Borromean windows of AABC and its parts, in Yukawa wells

Particles move in the three-dimensional continuum at zero total momentum, with H = Σkᵢpᵢ² + gΣxᵢⱼ v(rᵢⱼ), p = −i∇ and v(r) = −exp(−r)/r. Here k = ħ²/2m is 1/2 for A, 1 for B and 1/2 for C, and x is 0.67 for AA, 1 for AB, 0.47 for AC and 0 for BC. Like particles are bosons. For AAB, AAC, ABC and AABC, numbered as written, bound the critical g above which H has negative spectrum. Which can be bound while none of their parts is?

Bounds are rounded outwards (lower ones down, upper ones up), which can only narrow a proved window. The table's ratios come from the printed bounds, and are also rounded outwards.

Counting nodes at zero energy shows that p² + gv first binds at g₀ ∈ [1.6798, 1.6799]. So a pair binds at g₀(kᵢ + kⱼ)/x, which is in [2.507, 2.508] for AA, [2.519, 2.520] for AB and [3.574, 3.575] for AC.
If the kinetic energy T is at least Σaᵢⱼpᵢⱼ², with each pᵢⱼ conjugate to rᵢⱼ, then H ≥ 0 for g ≤ g₀ min(a/x). The naive shares (kᵢ + kⱼ)/(number of bodies − 1) drop each pair's overall motion, and Hall and Post's (kᵢ + kⱼ)(mᵢ + mⱼ)/Σm do not. Better still, take a simplex with squared edges Dᵢⱼ, put (Dⱼₗ − Dᵢₗ)/2Dᵢⱼ of each spectator's pₗ into pᵢⱼ, match T whenever pᵢ = −pⱼ and the rest vanish, and tune D until a is nearly proportional to x. Shares and their equations are exact rationals, used unrounded, and decimals of a/x are rounded down. In the other direction, a trial state has negative energy above g = ⟨T⟩/⟨−Σxv⟩.

AAB. For AA and AB, the naive a/x = (0.7462, 3/4) gives 1.253, and Hall and Post's (1.194, 9/10) gives 1.511. Edges D₁₂ = 14 and D₁₃ = 17 give p₁₂ = (p₁ − p₂)/2 and p₁₃ = (p₁ − p₃)/2 + (3/34)p₂. Matching needs
a₁₂ + (98/289) a₁₃ = 1
(1/4) a₁₂ + (389/289) a₁₃ = 3/2
so T = (484/729) p₁₂² + (1445/1458) (p₁₃² + p₂₃²). Now a/x ≥ (0.9909, 0.9910), and nothing binds up to 1.664. A Gaussian with ⟨r²⟩ ≈ (3.56, 4.26) has ⟨T⟩ ≤ 1.468 and ⟨Σxv⟩ ≤ −0.5458, so its energy is negative from g = 2.690.

AAC. For AA and AC, the naive a/x = (0.7462, 50/47) gives 1.253, and Hall and Post's (0.9950, 1.418) gives 1.671. Edges D₁₂ = 7 and D₁₃ = 9 give p₁₂ = (p₁ − p₂)/2 and p₁₃ = (p₁ − p₃)/2 + (1/9)p₂. Matching needs
a₁₂ + (49/162) a₁₃ = 1
(1/4) a₁₂ + (445/324) a₁₃ = 1
so T = (694/841) p₁₂² + (486/841) (p₁₃² + p₂₃²). Now a/x ≥ (1.231, 1.229), and nothing binds up to 2.064. A Gaussian with ⟨r²⟩ ≈ (3.61, 4.48) has ⟨T⟩ ≤ 1.096 and ⟨Σxv⟩ ≤ −0.3282, so its energy is negative from g = 3.340.

ABC. For AB and AC, the naive a/x = (3/4, 50/47) gives 1.259, and Hall and Post's (9/10, 80/47) gives 1.511. Better, C's motion relative to AB has the kinetic coefficient 5/6, which its own pairs can share, and that holds them unbound up to g₀ × (5/6)/0.47 ≥ 2.978. So AB's bound, 2.519, applies to ABC too.

AABC. For AA, AB and AC, the naive a/x = (0.4975, 1/2, 0.7092) gives 0.835, and Hall and Post's (0.8528, 9/14, 1.215) gives 1.079. Edges D₁₂ = 27, D₁₃ = 34, D₁₄ = 61 and D₃₄ = 73 give p₁₂ = (p₁ − p₂)/2, p₁₃ = (p₁ − p₃)/2 + (7/68)p₂ + (3/17)p₄, p₁₄ = (p₁ − p₄)/2 + (17/61)p₂ + (39/122)p₃ and p₃₄ = (p₃ − p₄)/2 + (27/146)(p₁ + p₂). Matching needs
a₁₂ + 0.3153 a₁₃ + 0.0980 a₁₄ ≈ 1
(1/4) a₁₂ + 1.3635 a₁₃ + 0.0342 a₁₄ + 0.0993 a₃₄ ≈ 1.5
(1/4) a₁₂ + 0.1101 a₁₃ + 1.6064 a₁₄ + 0.4691 a₃₄ ≈ 1
0.9152 a₁₃ + 1.3437 a₁₄ + a₃₄ ≈ 1.5
so T ≈ 0.6499 p₁₂² + 0.9694 (p₁₃² + p₂₃²) + 0.4543 (p₁₄² + p₂₄²) + 0.002421 p₃₄². Now a/x ≥ (0.9699, 0.9693, 0.9665), and nothing binds up to 1.623. A Gaussian with ⟨r²⟩ ≈ (3.16, 3.97, 5.95, 7.39) has ⟨T⟩ ≤ 1.908 and ⟨Σxv⟩ ≤ −0.7228, so its energy is negative from g = 2.640.

Sums of correlated Gaussians (their number and time in brackets) give upper bounds. A cluster also has negative spectrum once any part of it does, which gives the better upper bound 2.520 for ABC (from AB) and 2.025 for AABC (from AAB). The last column is the critical g relative to the g at which one of the cluster's pairs first binds, so it is at most 1.
cluster | critical g ≥ | ≤, small basis | ≤, large basis | ratio
AAB | 1.664 | 2.057 (8, 0.2 s) | 2.025 (32, 1.4 s) | [0.663, 0.808]
AAC | 2.064 | 2.533 (8, 0.2 s) | 2.472 (32, 1.2 s) | [0.822, 0.987]
ABC | 2.519 | 2.539 (8, 0.2 s) | 2.529 (32, 0.5 s) | [0.999, 1.000]
AABC | 1.623 | 2.079 (10, 0.3 s) | 2.026 (48, 5.7 s) | [0.647, 0.808]
AAB is bound with no bound part for 2.025 < g ≤ 2.507. AAC is bound with no bound part for 2.472 < g ≤ 2.507. ABC has exactly the critical g of AB, and so no window. AABC has negative spectrum before any pair does, but AAB is only excluded up to 1.664, so which of them binds first is undecided.